Exactly solvable pieces for the SU(5) Heisenberg model on the triakis triangular lattice, J = (1, 1)

SU(5) spins, each with five colours, sit on the infinite triakis triangular lattice (the dual of the tiling 3.12²). Its 2D cell has three sites (A, B1, B2), and A(1,0) is A shifted by (1,0) cells. Each cell's nine bonds form two symmetry classes:
class 1, J₁ = 1: A–A(1,0), A–A(0,1), A–A(1,−1) (making a connected net)
class 2, J₂ = 1: A–B1, A–B1(1,0), A–B1(0,1), A–B2, A–B2(−1,0), A–B2(0,−1) (making a connected net)
H = Σ J Pᵢⱼ counts each bond once, and Pᵢⱼ swaps two sites' colours. Bound the ground-state energy per site, e.

Decimal bounds are rounded outwards (lower ones down, upper ones up). Gaps and percentages come from the printed numbers.

Let pₖ be the mean of ⟨P⟩ over class k. The classes have 1 and 2 bonds per site, so e = p₁ + 2p₂. An operator inequality on a small piece, averaged over its symmetry copies, constrains p₁ and p₂ in any state. Minimizing e under such constraints gives a lower bound. A piece's sites are numbered as listed. The sum C of all swaps within a set equals Σ (column − row) over the boxes of its Young diagram, which has at most five rows, and subsets' diagrams combine by the Littlewood–Richardson rule. Diagrams are given by row lengths, in the order of the C terms.

Single bonds allow −1 ≤ p₁, p₂ ≤ 1, so e ≥ −3, with the optimum p = (−1, −1).

Stars.
(a) On the six-arm star {A, B1, B2, B1(1,0), B1(0,1), B2(−1,0), B2(0,−1)}, P₁₂+P₁₃+P₁₄+P₁₅+P₁₆+P₁₇ = C(1…7) − C(2…7) has minimum −4, at [2,2,1³] [2,2,1,1] (C = −9, −5) and [3,1⁴] [3,1³] (C = −7, −3), and next −3, for example at [2³,1] [2³] (C = −6, −3). Its six bonds of class 2 give 6p₂ ≥ −4, which the last optimum's −6 violates.
(b) On the twelve-arm star {A, B1, B2, A(1,0), A(−1,0), A(0,1), A(0,−1), B1(1,0), B1(0,1), B2(−1,0), B2(0,−1), A(1,−1), A(−1,1)}, P₁₂+P₁₃+P₁₄+P₁₅+P₁₆+P₁₇+P₁₈+P₁₉+P₁,₁₀+P₁,₁₁+P₁,₁₂+P₁,₁₃ = C(1…13) − C(2…13) has minimum −4, at [3⁴,1] [3⁴] (C = −10, −6), [4,3,3,2,1] [4,3,3,2] (C = −6, −2), [4,4,2,2,1] [4,4,2,2] (C = −4, 0) and others, and next −3. Its six class-1 and six class-2 bonds give 6p₁ + 6p₂ ≥ −4, which the last optimum's −12 violates.
By (a) and (b), e = (1/6)(6p₂) + (1/6)(6p₁ + 6p₂) ≥ −2/3 − 2/3 = −4/3, now at p = (0, −2/3).

Simplices gain nothing, as p = (0, −2/3) still satisfies all 3 inequalities kept for these pieces, which aren't listed here.

Complete multipartite pieces.
(c) On the complete bipartite graph of 2 + 4 sites {A, A(1,0), B2, A(0,1), B1(1,0), A(1,−1)}, P₁₃+P₁₄+P₁₅+P₁₆+P₂₃+P₂₄+P₂₅+P₂₆ = C(1…6) − C(3…6) − C(1,2) has minimum −6, at [2,1⁴] [2,1,1] [1,1] (C = −9, −2, −1), and next −4, for example at [2,2,1,1] [2,2] [1,1] (C = −5, 0, −1). Its bonds 1–4, 1–6, 2–4, 2–6 (class 1) and 1–3, 1–5, 2–3, 2–5 (class 2) give 4p₁ + 4p₂ ≥ −6, which the last optimum's −8/3 satisfies.
They gain nothing, as p = (0, −2/3) still satisfies all 5 inequalities kept for these pieces. The others aren't listed here.

Pieces with weighted inner bonds gain nothing, as p = (0, −2/3) still satisfies all 58 inequalities kept for these pieces, which aren't listed here.

Trial states give upper bounds.
A group of n sites, antisymmetrized in n colours, has P = −1 inside. Between groups of n and m sites with s colours in common, ⟨P⟩ = s/(nm).
Colour {A, B2, A(0,1), B1(0,1)} with 1,2,3,4, {B1} with 5 and {B2(0,1)} with 5, and repeat by (1,0) and (1,−2). Then p₁ = (−1 + 5 × 1/4)/6 = 1/24 and p₂ = (4 × (−1) + 6 × 0 + 2 × 1/4)/12 = −7/24, so e ≤ −13/24 < −0.5416.
Colour {A, B1, A(0,−1), B1(0,1), B2(0,−1)} with 1,2,3,4,5 and {B2} with 1, and repeat by (1,0) and (1,−2). Then p₁ = (−1 + 5 × 1/5)/6 = 0 and p₂ = (5 × (−1) + 7 × 1/5)/12 = −3/10, so e ≤ −3/5 = −0.6.
Random colours have e = 3/5, and the second state gains 6/5 on that.

Each row keeps the pieces above it, except in the last column. Gaps run from the exact fractions above to the −3/5 of the second state, relative to that gain.
pieces added | inequalities kept for these pieces (the strongest for each left side) | e ≥ | gap | e ≥ from these and single bonds
single bonds | 4 | −3.0000 | 200% | −3.0000
stars | 7 | −1.3334 | 61% | −1.3334
simplices | 3 | −1.3334 | 61% | −3.0000
complete multipartite pieces | 5 | −1.3334 | 61% | −2.5000
pieces with weighted inner bonds | 58 | −1.3334 | 61% | −2.2308
The last column also rests on:
  −3p₁ + 9p₂ ≥ −6, from weights 3 (1–2, 1–3, 1–4) and −1 (2–3, 2–4, 3–4) on the tetrahedron {B1, A, A(−1,0), A(0,−1)}
  3p₁ + 4p₂ ≥ −5, from weights 1 (1–3, 1–4, 1–5, 1–6, 2–3, 2–4, 2–5, 2–6) and −1 (1–2) on the 6-site piece {A, A(1,0), B2, A(0,1), B1(1,0), A(1,−1)}
  for complete multipartite pieces, e = p₂ + (1/4)(4p₁ + 4p₂) ≥ −1 − 3/2 = −5/2
  for pieces with weighted inner bonds, e = (2/39)(−3p₁ + 9p₂) + (5/13)(3p₁ + 4p₂) ≥ −4/13 − 25/13 = −29/13
Of the inequalities kept in all rows together, 68 aren't printed above, as no bound in the table needs them.

So −1.3334 ≤ e ≤ −0.6000. The second state leaves slack 11/5 in (a) and 11/5 in (b). Multiplied by 1/6 and 1/6, that is 50% and 50% of the gap of 11/15. With e ≤ −3/5, single bonds and the lettered inequalities force −0.734 ≤ p₁ ≤ 0.734; −0.667 ≤ p₂ ≤ 0.067.

With unweighted pieces alone, the bound depends on the number of colours as follows:
colours | inequalities that decide | e ≥
2 | p₁ + 2p₂ ≥ 0 (triangle) | 0
3 | 6p₂ ≥ −2 (six-arm star); 6p₁ + 6p₂ ≥ −2 (twelve-arm star) | −2/3
4 | 6p₂ ≥ −3 (six-arm star); 6p₁ + 6p₂ ≥ −3 (twelve-arm star) | −1
5 | 6p₂ ≥ −4 (six-arm star); 6p₁ + 6p₂ ≥ −4 (twelve-arm star) | −4/3
6 | 6p₂ ≥ −5 (six-arm star); 6p₁ + 6p₂ ≥ −5 (twelve-arm star) | −5/3
8 | p₂ ≥ −1 (bond); 6p₁ + 6p₂ ≥ −7 (twelve-arm star) | −13/6